A one-dimensional cluster A₃B₃ with contact forces

The real line holds three bosons A of mass 9 and three bosons B of mass 5. H = Σpᵢ²/2mᵢ + Σgᵢⱼδ(xᵢ − xⱼ) over 15 pairs (ħ = 1), where g(AA) = 1, g(AB) = −1 and g(BB) = −2. Is A₃B₃ stable, and where is the bottom E of its spectrum?

Decimal bounds, including those on the margin of stability, are rounded outwards (lower ones down, upper ones up). Percentages come from the printed bounds.

A pair of reduced mass μ has the cusp exp(−κ|x|), with κ = −μg: κ(AA) = −1 × 9/2 = −9/2, κ(AB) = 1 × 45/14 = 45/14 and κ(BB) = 2 × 5/2 = 5. So AB is bound at −½ × 45/14 × 1 = −45/28 and B₂ is bound at −½ × 5 × 2 = −5.

Hall–Post: the internal kinetic energy is the sum of the pairs' relative ones with weights (mᵢ + mⱼ)/42, and each weight divides that pair's energy. Dropping the AA repulsion leaves E ≥ −9 × (45/28)/(1/3) − 3 × 5/(5/21) = −2979/28 ≥ −106.3929.

Barta: E is at least the least Hψ/ψ of any positive ψ. The product ψ of the 15 cusps cancels every δ, and decays in each gap at the rate a = Σκ of the pairs spanning it. With vᵢ = −∂ᵢ ln ψ/mᵢ, the ten orderings up to reflection have
ordering | a | v | Hψ/ψ = −Σ½mv² | probability, rounded to sum to 1
AAABBB | 9/14, 72/7, 405/14, 205/7, 275/14 | −1/14, −15/14, −29/14, −1/14, 27/14, 55/14 | −2027/28 | 0.0049
AABABB | 9/14, 72/7, 239/14, 205/7, 275/14 | −1/14, −15/14, −19/14, −19/14, 27/14, 55/14 | −1847/28 | 0.0083
AABBAB | 9/14, 72/7, 239/14, 97/7, 275/14 | −1/14, −15/14, −19/14, 9/14, −9/14, 55/14 | −10049/196 | 0.0176
AABBBA | 9/14, 72/7, 239/14, 97/7, 9/14 | −1/14, −15/14, −19/14, 9/14, 37/14, 1/14 | −5549/196 | 0.5374
ABAABB | 9/14, 97/7, 239/14, 205/7, 275/14 | −1/14, −37/14, −5/14, −19/14, 27/14, 55/14 | −14549/196 | 0.0061
ABABAB | 9/14, 97/7, 239/14, 97/7, 275/14 | −1/14, −37/14, −5/14, 9/14, −9/14, 55/14 | −1667/28 | 0.0131
ABABBA | 9/14, 97/7, 239/14, 97/7, 9/14 | −1/14, −37/14, −5/14, 9/14, 37/14, 1/14 | −7169/196 | 0.3989
ABBAAB | 9/14, 97/7, 239/14, 97/7, 275/14 | −1/14, −37/14, −9/14, 5/14, −9/14, 55/14 | −1667/28 | 0.0131
BAAABB | 275/14, 97/7, 239/14, 205/7, 275/14 | −55/14, 9/14, −5/14, −19/14, 27/14, 55/14 | −19049/196 | 0.0002
BAABAB | 275/14, 97/7, 239/14, 97/7, 275/14 | −55/14, 9/14, −5/14, 9/14, −9/14, 55/14 | −16169/196 | 0.0004
The least value, in BAAABB, proves E ≥ −19049/196 ≥ −97.1888. The probabilities go as 1/Πa, and averaging with their unrounded values gives E ≤ −33.6776.

The v need not be a gradient. Squaring ∂ᵢ + mᵢvᵢ proves E ≥ −max Σ½mv² whenever the separation speeds of two neighbours, before and after their exchange, add up to at least −2g: −2 for AA, 2 for AB and 4 for BB. The optimum rounds to this, with v reversed and negated in mirror images.
ordering | v | Σ½mv²
AAABBB | 0, −0.65, −1.65, −0.63, 1.37, 3.37 | 48.22925
AABABB | −0.26, −1.26, −1.4, −0.42, 1.45, 3.45 | 48.1547
AABBAB | −0.47, −1.47, −1.52, 0.48, 0.61, 3.44 | 48.32855
AABBBA | −0.68, −1.68, −1.55, 0.45, 2.45, 1.62 | 48.11015
ABAABB | −0.86, −1.96, 0.18, −0.82, 1.33, 3.33 | 48.2483
ABABAB | −1.07, −2.26, −0.21, 0.52, 0.37, 3.39 | 48.1418
ABABBA | −1.28, −2.39, −0.52, 0.48, 2.48, 1.46 | 48.41405
ABBAAB | −1.22, −2.29, −0.29, 0.98, −0.02, 3.09 | 48.21215
BAAABB | −2.38, 0.72, −0.28, −1.28, 0.95, 2.95 | 48.2319
BAABAB | −2.88, 0.31, −0.69, 0.31, 0.08, 3.15 | 48.3862
In AABBBA, for instance, AA has 2 × (−1) = −2, AB has 0.13 + 1.87 = 2 with ABABBA, BB has 2 × 2 = 4 and BA has −0.83 + 2.83 = 2 with AABBAB. Hence E ≥ −48.41405.

For an upper bound, let the rate in a gap depend freely on the two groups that it separates: a = 7.9 for A–A₂B₃, 17.6 for B–A₃B₂, 17.4 for A₂–AB₃, 19.8 for AB–A₂B₂, 26.8 for B₂–A₃B, 27.5 for A₃–B₃ and 23 for A₂B–AB₂.
ordering | probability, rounded to sum to 1 | v | Σ½mv² | contacts Σga
AAABBB | 0.0641 | −79/90, −19/18, −101/90, 0.14, 1.84, 3.52 | 53.64 | 7.9 + 17.4 − 27.5 − 53.6 − 35.2 = −91
AABABB | 0.0767 | −79/90, −19/18, −1.12, −19/45, 1.84, 3.52 | 51.86 | 7.9 − 17.4 − 23 − 26.8 − 35.2 = −94.5
AABBAB | 0.1038 | −79/90, −19/18, −1.12, 0.64, 11/45, 3.52 | 43.89 | 7.9 − 17.4 − 46 − 19.8 − 17.6 = −92.9
AABBBA | 0.2312 | −79/90, −19/18, −1.12, 0.64, 2.38, 79/90 | 30.27 | 7.9 − 17.4 − 46 − 39.6 − 7.9 = −103
ABAABB | 0.0674 | −79/90, −2.38, −16/45, −19/45, 1.84, 3.52 | 58.44 | −7.9 − 19.8 + 23 − 26.8 − 35.2 = −66.7
ABABAB | 0.0912 | −79/90, −2.38, −16/45, 0.64, 11/45, 3.52 | 50.47 | −7.9 − 19.8 − 23 − 19.8 − 17.6 = −88.1
ABABBA | 0.2032 | −79/90, −2.38, −16/45, 0.64, 2.38, 79/90 | 36.85 | −7.9 − 19.8 − 23 − 39.6 − 7.9 = −98.2
ABBAAB | 0.0912 | −79/90, −2.38, −0.64, 16/45, 11/45, 3.52 | 50.47 | −7.9 − 39.6 − 23 + 19.8 − 17.6 = −68.3
BAAABB | 0.0303 | −3.52, −11/45, −16/45, −19/45, 1.84, 3.52 | 72.06 | −17.6 + 19.8 + 23 − 26.8 − 35.2 = −36.8
BAABAB | 0.0409 | −3.52, −11/45, −16/45, 0.64, 11/45, 3.52 | 64.08 | −17.6 + 19.8 − 23 − 19.8 − 17.6 = −58.2
The unrounded entries give E ≤ −44.3444, and sums of 3, 8 and 24 such functions, which lack in–out correlation between identical particles, give −44.5850, −44.7649 and −44.9835 (1.4 s).

Against E ≤ −44.9835, relative gaps are 137% for Hall–Post, 116% for Barta and 7.2% for the unrounded v, whose bound is −48.2414 (40 ms). Dropping the AA repulsion lowers that to −59.478. Uncertified, the optimum's multipliers (and the trial state) give probability 0.139 (0.211) to AABBBA, 0.127 (0.191) to ABABBA and 0.118 (0.104) to AABBAB, the trial state's three likeliest orderings, while ⟨δ⟩ is 2.18 (3.30) for AA, 5.98 (5.75) for AB and 8.21 (8.07) for BB.

The same bound on the fragments gives thresholds of at least −41.3677 for A + A₂B₃, at least −32.0659 for A₂ + AB₃, −20 for A₃ + B₃, at least −18.1207 for B + A₃B₂, at least −16.5544 for AB + A₂B₂, at least −13.8074 for A₂B + AB₂ and at least −9.3419 for B₂ + A₃B. So A₃B₃ is stable, by at least 3.6158, or about 8.0% of |E|.